Boundary terms in a cluster bound for the Hubbard model on the honeycomb lattice at n = 1

Spin-½ electrons move on an infinite two-dimensional lattice with sites A and B in each cell. Each cell's bonds, with the far end's cell offset in brackets, are A–B, B–A(1,0), B–A(0,1). Each site has three bonds.

  H = −Σ_bonds t T_ij + Σ_sites (U/2) q_i²,

with T_ij = Σ_σ (c†_iσ c_jσ + h.c.) and q_i = n_i − 1. Here t = 1 and U = 8. There is n = 1 electron per site, and e is the ground-state energy per site.

Take the cluster A01 B01 A02 B10 A11 B11, with sites numbered 1 to 6 in that order. Sites are named by position, so B10 is site B of cell (1,0). Which equalities between the means of equivalent operators raise its lower bound on e most, starting from equal weights?

Bounds are rounded outwards (lower ones down, upper ones up). Gaps and percentages come from the printed numbers.

Averaging a ground state over the lattice's symmetries keeps its energy and gives equivalent terms equal means. All sites are equivalent. So if a cluster operator h has the same total coefficient, for each type of term, as one cell of H, then 2e = ⟨h⟩, which is at least the lowest level λ of h over all sectors of particle number and Sᶻ. Particle–hole symmetry makes a chemical potential unnecessary. A cluster's means refer to the lowest state of h, or to a mixture if there are several. The cluster has the bonds 12 23 25 45 56. Equal weights give
  h = −0.6(T_12 + T_23 + T_25 + T_45 + T_56) + (4/3)(q_1² + q_2² + q_3² + q_4² + q_5² + q_6²),
and e ≥ −0.7752. The largest sector has 400 states. Some of the means that should agree are (uncertified)
  q_1² 0.099, q_2² 0.214;
  T_12 0.949, T_25 0.618.

Upper bounds come from trial states. Uncorrelated sites, filled at random so as to minimize just the on-site terms, have energy 0. A Hartree–Fock state (local spins up to 0.46, hardly any net spin) gives e ≤ −0.3639. Separate strips holding 11/12 of the bonds, in matrix-product states of bond dimension 120, give e ≤ −0.3965. A gap is the distance from a lower bound to −0.3965, relative to the energy 0.3965 gained over the uncorrelated sites.

If operators F and G are equivalent in the lattice, a multiple of F − G may be added to h, and the best one forces ⟨F⟩ = ⟨G⟩. Below, operators are averaged over the permutations generated by (4 6), (1 3) and (1 4)(2 5)(3 6). We write S_i for the spin at i, P_ij = c†_i↑ c†_i↓ c_j↓ c_j↑ + h.c., X_ij = Σ_σ (c†_iσ c_jσ + h.c.)(n_i,−σ − ½), Y_ij = Σ_σ (c†_iσ c_jσ + h.c.)(n_i,−σ − n_j,−σ)², S_ij = ½ c†_i σ c_j + h.c. (σ being the Pauli matrices) and R_kij = c†_k↑ c†_k↓ (c_i↓ c_j↑ + c_j↓ c_i↑) + h.c. For the five types of operator whose means disagree most, among simple ones on up to three orbitals, imposing just the most violated relation gives
  Y_12 − Y_25, with mean 0.389: e ≥ −0.7571;
  T_12 − T_25, with mean 0.331: e ≥ −0.7619;
  S_2·S_5 − S_1·S_2, with mean 0.218: e ≥ −0.7503;
  q_2² T_45 − q_1² T_25, with mean 0.141: e ≥ −0.6978;
  q_2² − q_1², with mean 0.115: e ≥ −0.6333.
Each step below makes such trials and keeps the best, reoptimizing all coefficients. An arrow is a translation, and ~ another symmetry.
step | F | G | their sites | ⟨F⟩, ⟨G⟩ before | both after | lower bound | its rise as a share of the starting gap
1 | q_2² | q_1² | B01 ~ A01 | 0.214, 0.099 | 0.141 | −0.6333 | 37%
2 | T_12 | T_25 | A01 B01 ~ B01 A11 | 0.917, 0.324 | 0.730 | −0.5579 | 20%
3 | X_13 | X_24 | A01 A02 ~ B01 B10 | 0.085, 0.003 | 0.023 | −0.5452 | 3.4%
4 | S_2·S_15 | S_2·S_13 | B01 A01 A11 ~ B01 A01 A02 | −0.156, −0.319 | −0.188 | −0.5305 | 3.9%
5 | R_215 | R_213 | B01 A01 A11 ~ B01 A01 A02 | 0.090, 0.079 | 0.086 | −0.5275 | 0.8%
6 | R_246 | R_135 | B01 B10 B11 ~ A01 A02 A11 | −0.005, −0.018 | −0.013 | −0.5239 | 1.0%
7 | Y_12 | Y_25 | A01 B01 ~ B01 A11 | 0.579, 0.567 | 0.573 | −0.5223 | 0.4%
8 | q_1 q_3 | q_1 q_5 | A01 A02 ~ A01 A11 | 0.004, −0.007 | −0.006 | −0.5206 | 0.4%
9 | q_2² S_4·S_6 | q_1² S_3·S_5 | B01 B10 B11 ~ A01 A02 A11 | 0.020, 0.012 | 0.016 | −0.5196 | 0.3%
10 | S_1·S_5 | S_1·S_3 | A01 A11 ~ A01 A02 | 0.163, 0.140 | 0.160 | −0.5181 | 0.4%
11 | S_2·S_46 | S_1·S_35 | B01 B10 B11 ~ A01 A02 A11 | 0.016, 0.011 | 0.008 | −0.5178 | 0.1%
12 | P_15 | P_13 | A01 A11 ~ A01 A02 | −0.004, −0.007 | −0.004 | −0.5176 | 0.1%
13 | q_2² T_45 | q_1² T_25 | B01 B10 A11 ~ A01 B01 A11 | 0.104, 0.098 | 0.102 | −0.5174 | 0.1%
14 | q_1² S_2·S_3 | q_1² S_2·S_5 | A01 B01 A02 ~ A01 B01 A11 | −0.030, −0.034 | −0.033 | −0.5173 | 0.03%
15 | q_1² q_5² | q_1² q_3² | A01 A11 ~ A01 A02 | 0.021, 0.018 | 0.021 | −0.5170 | 0.1%

Steps 3, 4, 5, 6, 7, 8, 9, 10, 11, 12, 13, 14 and 15 bring in operators that h did not contain. Rounded to three decimals, the final certificate adds to h
  3.994(q_2² − q_1²) − 0.383(T_12 − T_25) + 0.489(X_13 − X_24) + 0.504(S_2·S_15 − S_2·S_13) + 1.353(R_215 − R_213) + 1.052(R_246 − R_135) + 0.837(Y_12 − Y_25) + 0.627(q_1 q_3 − q_1 q_5) + 1.872(q_2² S_4·S_6 − q_1² S_3·S_5) + 0.304(S_1·S_5 − S_1·S_3) + 0.052(S_2·S_46 − S_1·S_35) + 0.29(P_15 − P_13) + 0.229(q_2² T_45 − q_1² T_25) + 0.307(q_1² S_2·S_3 − q_1² S_2·S_5) + 0.317(q_1² q_5² − q_1² q_3²).
With 0, 1, 2, … electrons the lowest levels are about 8.00, 4.18, 0.59, −0.35, −1.033, −1.034, −1.034, −1.034, −1.033, −0.35, 0.59, 4.18, 8.00. The proved minimum gives e ≥ −1.0341/2 ≥ −0.5171. A separate certificate, not shown, has less rounded coefficients, and its own minimum over all particle numbers gives −0.5170.

Optimizing the weights of H's terms imposes 2 relations and gives −0.5579. Whole families add to that:
family | more relations | lower bound | share of that gap closed
+ q_k² S_i·S_j | 4 | −0.5282 | 18%
+ R_kij | 2 | −0.5422 | 10%
+ q_k T_ij | 2 | −0.5440 | 8.6%
+ X_ij | 2 | −0.5451 | 7.9%
+ P_ij | 2 | −0.5454 | 7.7%
+ q_i q_j | 2 | −0.5462 | 7.2%
+ S_i·S_j | 2 | −0.5477 | 6.3%
+ q_i² q_j² | 2 | −0.5490 | 5.5%
+ S_k·S_ij | 2 | −0.5497 | 5.1%
+ Y_ij | 1 | −0.5503 | 4.7%
+ q_k² T_ij | 2 | −0.5553 | 1.6%
+ the families on up to two orbitals together | 11 | −0.5287 | 18%
+ the families on up to three orbitals together | 23 | −0.5156 | 26%
The first eight families' largest mismatches at the optimized weights are q_1² S_2·S_3 0.004 against q_2² S_4·S_5 −0.031; R_246 −0.009 against R_135 −0.039; q_2 T_46 −0.009 against q_1 T_35 −0.039; X_13 0.085 against X_24 0.003; P_15 −0.004 against P_13 −0.049; q_1 q_5 −0.004 against q_1 q_3 −0.049; S_1·S_3 0.195 against S_1·S_5 0.138; q_1² q_3² 0.049 against q_1² q_5² 0.021.
The last row took 0.8 s from a warm start, and the 15 chosen relations reach 99.5% of its gain over their starting point.

The gap 0.1191 of the best bound splits among the terms of H by the difference of their uncertified means:
term | coefficient per site | mean in the bound | in the best trial state | part of the gap
q_i² | 4 | 0.129 | 0.087 | −0.168
T_ij | −1.5 | 0.687 | 0.496 | 0.287

Result: −0.5156 ≤ e ≤ −0.3965, a gap of 30%. The lower bound comes from adding the families on up to three orbitals together, by a separate certificate that is not shown. The best mean-field energy found, −0.3639, is too high by 0.0326 to 0.1517.